Choosing moments to bound the energy of an open chain of 9 sites in the extended Hubbard model

The nine sites have one orbital each, and the eight bonds are 1–2–…–9. The Hamiltonian is H = −t Σ hᵢⱼ + U Σ nᵢ↑nᵢ↓ + V Σ (nᵢ − 1)(nⱼ − 1), where hᵢⱼ = Σσ (c†ᵢσ cⱼσ + h.c.) hops along a bond. Here t = 1, U = 8 and V = 2 on the bonds, so energies are in units of t.

E₀ is the lowest energy of this finite lattice model with seven electrons. Which of 11 families of constraints raise a lower bound on it most cheaply?

Bounds are rounded outwards (lower ones down, upper ones up). Unless stated otherwise, gaps and percentages come from the printed numbers.

The one-electron levels are ±1.902, ±1.618, ±1.176, ±0.618 and 0, so seven free electrons leave an open shell, with one in the orbital at −0.618, at a total of −10.01. With the interaction, the best determinant found gives E₀ ≤ −4.6265, and a Lanczos vector of spin 1/2 over 10,584 determinants gives E₀ ≤ −5.9058. Their difference, 1.2793, serves as the correlation energy.

A ground state chosen with total Sᶻ = ½ makes the matrix ⟨A†B⟩ positive semidefinite for A, B in any list of operators, and has ⟨A†(Σnᵢ − 7)⟩ = ⟨A†(Sᶻ − ½)⟩ = 0, so the least ⟨H⟩ under these conditions is a lower bound. The first list has 1, cᵢσ, nᵢ, nᵢ↑nᵢ↓, cᵢ↑cᵢ↓, the spins Sᵢ and their adjoints. Averaging over the symmetry (1↔9, 2↔8, 3↔7, 4↔6) leaves 263 unknown moments, and the bound is −11.7840. No state has the optimal moments found. They make site 2 empty, single and double with probabilities p₀ = 0.219, p₁ = 0.781 and p₂ = 0.000, for which Cauchy–Schwarz limits √(⟨h₁₂⟩² + ⟨h₂₃⟩²) to √(8p₁)(√p₀ + √p₂) = 1.17, yet they have √(1.438² + 1.154²) = 1.84.

At site 2 the equations of motion are
  [c₂↑, H] = −c₁↑ − c₃↑ + 8n₂↓c₂↑ + φc₂↑,
  [n₂↓c₂↑, H] = 8n₂↓c₂↑ + φn₂↓c₂↑ − (n₂↓c₁↑ − S⁻₂c₁↓ + c†₁↓c₂↑c₂↓) − (n₂↓c₃↑ − S⁻₂c₃↓ + c†₃↓c₂↑c₂↓),
where φ = 2(n₁ − 1) + 2(n₃ − 1) is the potential of the other sites.
They suggest some of these 11 candidates, each taken together with adjoints, spin-rotated images and i ↔ j:
- Hubbard operators: nᵢ↓cᵢ↑ on the 9 sites
- singlet pairs: cᵢ↑cⱼ↓ − cᵢ↓cⱼ↑ on the 8 bonds
- triplet pairs: cᵢ↑cⱼ↑ on the 8 bonds
- spin-dressed electrons: Sᶻᵢcⱼ↑ + S⁻ᵢcⱼ↓ on the 8 bonds
- pair-dressed holes: c†ⱼ↓cᵢ↑cᵢ↓ on the 8 bonds
- electron triples: cᵢ↑cᵢ↓cⱼ↑ on the 8 bonds
- spin twists: Sᵢ×Sⱼ on the 8 bonds
- distant spin dressings: Sᶻᵢcₖ↑ + S⁻ᵢcₖ↓ on the 7 pairs i, k two bonds apart
- distant pairs: cᵢσ cₖσ′ on the 7 pairs i, k two bonds apart
- two-site density matrices: ρ ⪰ 0 on the 8 bonds
- three-site density matrices: ρ ⪰ 0 on the 7 connected triples

Each round tries every candidate left. The table gives the share of the remaining gap that it closes, and in brackets the moments that it adds. Of those that close at least 2% and a third of the round's largest share, the best per added moment is kept. A row ends when its family is kept. We stop after six rounds. Figures for sets whose bounds aren't printed use unrounded values.

candidate | round 1 | round 2 | round 3 | round 4 | round 5 | round 6
Hubbard operators | 42% (112) | 51% (88)
singlet pairs | 22% (52) | 20% (44) | 0% (44) | <0.1% (33) | 0% (33) | 0% (33)
triplet pairs | 0% (84) | 0% (76) | 0% (76) | 0% (57) | 0% (57) | 0% (57)
spin-dressed electrons | <0.1% (260) | 26% (236) | 21% (348) | 22% (258)
pair-dressed holes | 31% (235) | 20% (219) | 4% (331) | 11% (258) | 5% (426) | 5% (570)
electron triples | 0% (158) | 0.2% (142) | 0% (142) | 1% (90) | 0.1% (90) | <0.1% (90)
spin twists | 0% (64) | 7% (64) | 0% (64) | 0% (45) | 0% (45) | 0.2% (45)
distant spin dressings | <0.1% (213) | 1% (213) | 9% (289) | 11% (261) | 8% (435)
distant pairs | 0% (132) | 0% (132) | <0.1% (118) | 0% (111) | 0% (111) | 0% (103)
two-site density matrices | 61% (24)
three-site density matrices | 86% (637) | 63% (613) | 46% (591)

round | added | moments | largest block | seconds for the kept set | E₀ ≥ | gap/correlation energy
1 | two-site density matrices | 287 | 14 | 0.09 | −8.1757 | 177%
2 | Hubbard operators | 375 | 14 | 0.1 | −7.0164 | 87%
3 | three-site density matrices | 966 | 14 | 0.9 | −6.5031 | 47%
4 | spin-dressed electrons | 1224 | 18 | 1.3 | −6.3690 | 36%
5 | distant spin dressings | 1659 | 25 | 2.6 | −6.3342 | 33%
6 | pair-dressed holes | 2229 | 33 | 5.0 | −6.3115 | 32%

The spin-dressed electrons work together with the two-site density matrices: they raise the bound by 0.002 in round 1, but by 0.601 in round 2. Once the two-site density matrices are in, the gain from pair-dressed holes falls from 1.826 to 0.444. Leaving one family out of the final set multiplies its gap by 1.00 (two-site density matrices), 1.21 (Hubbard operators), 1.86 (three-site density matrices), 1.18 (spin-dressed electrons), 1.08 (distant spin dressings) and 1.06 (pair-dressed holes).

Here are some uncertified moments of the optima found, beside the symmetry-averaged trial state's. Some spin correlations are left out.

moment | round 1 | round 2 | round 6 | trial state
⟨n₁⟩ | 0.626 | 0.796 | 0.787 | 0.786
⟨n₂⟩ | 0.740 | 0.776 | 0.780 | 0.788
⟨n₃⟩ | 0.834 | 0.764 | 0.740 | 0.708
⟨n₄⟩ | 0.872 | 0.772 | 0.792 | 0.805
⟨n₅⟩ | 0.857 | 0.785 | 0.800 | 0.826
⟨n₁↑n₁↓⟩ | 0.008 | 0.015 | 0.014 | 0.014
⟨n₂↑n₂↓⟩ | 0.043 | 0.066 | 0.054 | 0.058
⟨n₃↑n₃↓⟩ | 0.048 | 0.050 | 0.044 | 0.038
⟨n₄↑n₄↓⟩ | 0.054 | 0.046 | 0.048 | 0.041
⟨n₅↑n₅↓⟩ | 0.046 | 0.045 | 0.044 | 0.038
⟨h₁₂⟩ | 1.090 | 1.130 | 1.006 | 1.056
⟨h₂₃⟩ | 1.182 | 1.095 | 1.016 | 0.997
⟨h₃₄⟩ | 1.287 | 1.051 | 1.008 | 0.911
⟨h₄₅⟩ | 1.249 | 1.057 | 0.978 | 0.885
⟨S₁·S₂⟩ | – | – | −0.285 | −0.321
⟨S₂·S₃⟩ | – | – | −0.193 | −0.184
⟨S₃·S₄⟩ | – | – | −0.199 | −0.181
⟨S₄·S₅⟩ | – | – | −0.228 | −0.266

With the multipliers checked in interval arithmetic, the families kept give −6.3115 ≤ E₀ ≤ −5.9058. For other values of V, here is the bracket with the first list and Hubbard operators, and the share of it that one more family closes.

V | 0 | 1 | 4 | 8
E₀ ≤ | −5.322 | −5.542 | −7.697 | −25.526
E₀ ≥ | −6.893 | −8.039 | −13.277 | −33.959
singlet pairs | 0.2% | 1% | 0.1% | 11%
triplet pairs | 0% | 0% | 0% | 8%
spin-dressed electrons | 66% | 37% | 3% | 7%
pair-dressed holes | 9% | 6% | 1% | 5%
electron triples | 0% | 61% | 12% | 54%
spin twists | 0% | 0% | 0% | <0.1%
distant spin dressings | 25% | 14% | 1% | 1%
distant pairs | 0% | 0% | 0% | 0%
two-site density matrices | 55% | 66% | 62% | 78%
three-site density matrices | 75% | 81% | 84% | 99.6%